A particle in a wavy disc with the harmonics 4 and 5

A hard wall follows (1.5ρ cos t, ρ sin t), with ρ = 1 − 0.05 cos 4t + 0.1 cos 5t. Bound the lowest eigenvalue λ of the continuum −∇² inside.

Bounds, including those on the sums u and v, are rounded outwards (lower ones down, upper ones up). Percentages come from the printed bounds.

The area is 1.509375π, so Faber–Krahn gives λ ≥ 3.831. In polar coordinates, these two sums solve −∇²ψ = k²ψ exactly, for k = 2.03 and 2.16:

u = J₀(2.03r) + 0.04 J₁(2.03r) cos θ + 0.67 J₂(2.03r) cos 2θ − 0.52 J₃(2.03r) cos 3θ − 0.71 J₄(2.03r) cos 4θ + 5.6 J₅(2.03r) cos 5θ
v = J₀(2.16r) + 0.18 J₁(2.16r) cos θ + 0.57 J₂(2.16r) cos 2θ − 0.42 J₃(2.16r) cos 3θ − 0.32 J₄(2.16r) cos 4θ + 3.8 J₅(2.16r) cos 5θ

Along the part of the wall that symmetry doesn't repeat, with each term rounded to three decimals and left out if that gives zero:

t | r, θ | u on the wall | v on the wall
0° | 1.575, 0.0° | −0.319 + 0.010 + 0.324 − 0.178 − 0.113 + 0.314 = 0.038 | −0.365 + 0.032 + 0.268 − 0.157 − 0.061 + 0.273 = −0.010
15° | 1.473, 10.1° | −0.257 + 0.013 + 0.305 − 0.138 − 0.071 + 0.151 = 0.003 | −0.315 + 0.048 + 0.259 − 0.123 − 0.038 + 0.132 = −0.037
30° | 1.306, 21.1° | −0.121 + 0.017 + 0.231 − 0.058 − 0.006 − 0.037 = 0.026 | −0.194 + 0.068 + 0.203 − 0.052 − 0.004 − 0.033 = −0.012
45° | 1.248, 33.7° | −0.065 + 0.016 + 0.116 + 0.022 + 0.039 − 0.114 = 0.014 | −0.141 + 0.066 + 0.103 + 0.020 + 0.021 − 0.101 = −0.032
60° | 1.232, 49.1° | −0.048 + 0.013 − 0.043 + 0.095 + 0.050 − 0.045 = 0.022 | −0.125 + 0.053 − 0.038 + 0.087 + 0.028 − 0.040 = −0.035
75° | 1.116, 68.1° | 0.075 + 0.008 − 0.197 + 0.082 − 0.002 + 0.066 = 0.032 | −0.002 + 0.035 − 0.178 + 0.077 − 0.001 + 0.059 = −0.010
90° | 0.950, 90.0° | 0.265 − 0.225 − 0.021 = 0.019 | 0.194 − 0.208 − 0.012 = −0.026
105° | 0.914, 111.9° | 0.307 − 0.009 − 0.155 − 0.051 − 0.001 − 0.026 = 0.065 | 0.238 − 0.039 − 0.143 − 0.048 − 0.024 = −0.016
120° | 1.117, 130.9° | 0.073 − 0.014 − 0.039 − 0.076 + 0.036 + 0.029 = 0.009 | −0.004 − 0.061 − 0.035 − 0.071 + 0.020 + 0.026 = −0.125
135° | 1.429, 146.3° | −0.224 − 0.012 + 0.125 − 0.029 + 0.060 + 0.205 = 0.125 | −0.288 − 0.046 + 0.107 − 0.026 + 0.032 + 0.180 = −0.041
150° | 1.547, 158.9° | −0.304 − 0.011 + 0.241 + 0.078 − 0.011 + 0.077 = 0.070 | −0.353 − 0.034 + 0.201 + 0.069 − 0.006 + 0.067 = −0.056
165° | 1.397, 169.9° | −0.199 − 0.016 + 0.302 + 0.125 − 0.060 − 0.120 = 0.032 | −0.266 − 0.059 + 0.260 + 0.113 − 0.033 − 0.106 = −0.091
180° | 1.275, 180.0° | −0.091 − 0.019 + 0.307 + 0.121 − 0.059 − 0.127 = 0.132 | −0.166 − 0.076 + 0.270 + 0.111 − 0.032 − 0.113 = −0.006

A fine grid with a bound on the second derivative proves u ≥ 0.0027 and v ≤ −0.0045 on the whole wall. As v(0) = 1, a nodal domain of v lies inside, so λ ≤ 2.16² = 4.6656. If u were negative somewhere inside, that nodal domain would have the level 2.03², and so by Faber–Krahn an area of at least 1.403π. For r ≤ 0.35, |Jₘ(x)| ≤ (x/2)ᵐ/m! gives u ≥ J₀(0.7105) − 0.062 > 0. The remaining area 1.386875π is too small. So u is positive, and by Barta λ ≥ 2.03² = 4.1209. Linear programs for the coefficients, which must leave a margin for the gaps in the grid, give:

highest order | lower | upper | gap/upper | time
0 | 2.33 | 7.12 | 67% | 0.1 s
1 | 2.37 | 6.41 | 63% | 0.2 s
2 | 3.37 | 5.19 | 35% | 0.2 s
4 | 3.57 | 5.06 | 29% | 0.3 s
7 | 4.16 | 4.59 | 9.4% | 0.5 s
11 | 4.29 | 4.48 | 4.2% | 0.7 s
17 | 4.33 | 4.44 | 2.5% | 1.1 s

The best lower bound, 4.33, beats Faber–Krahn by 13%.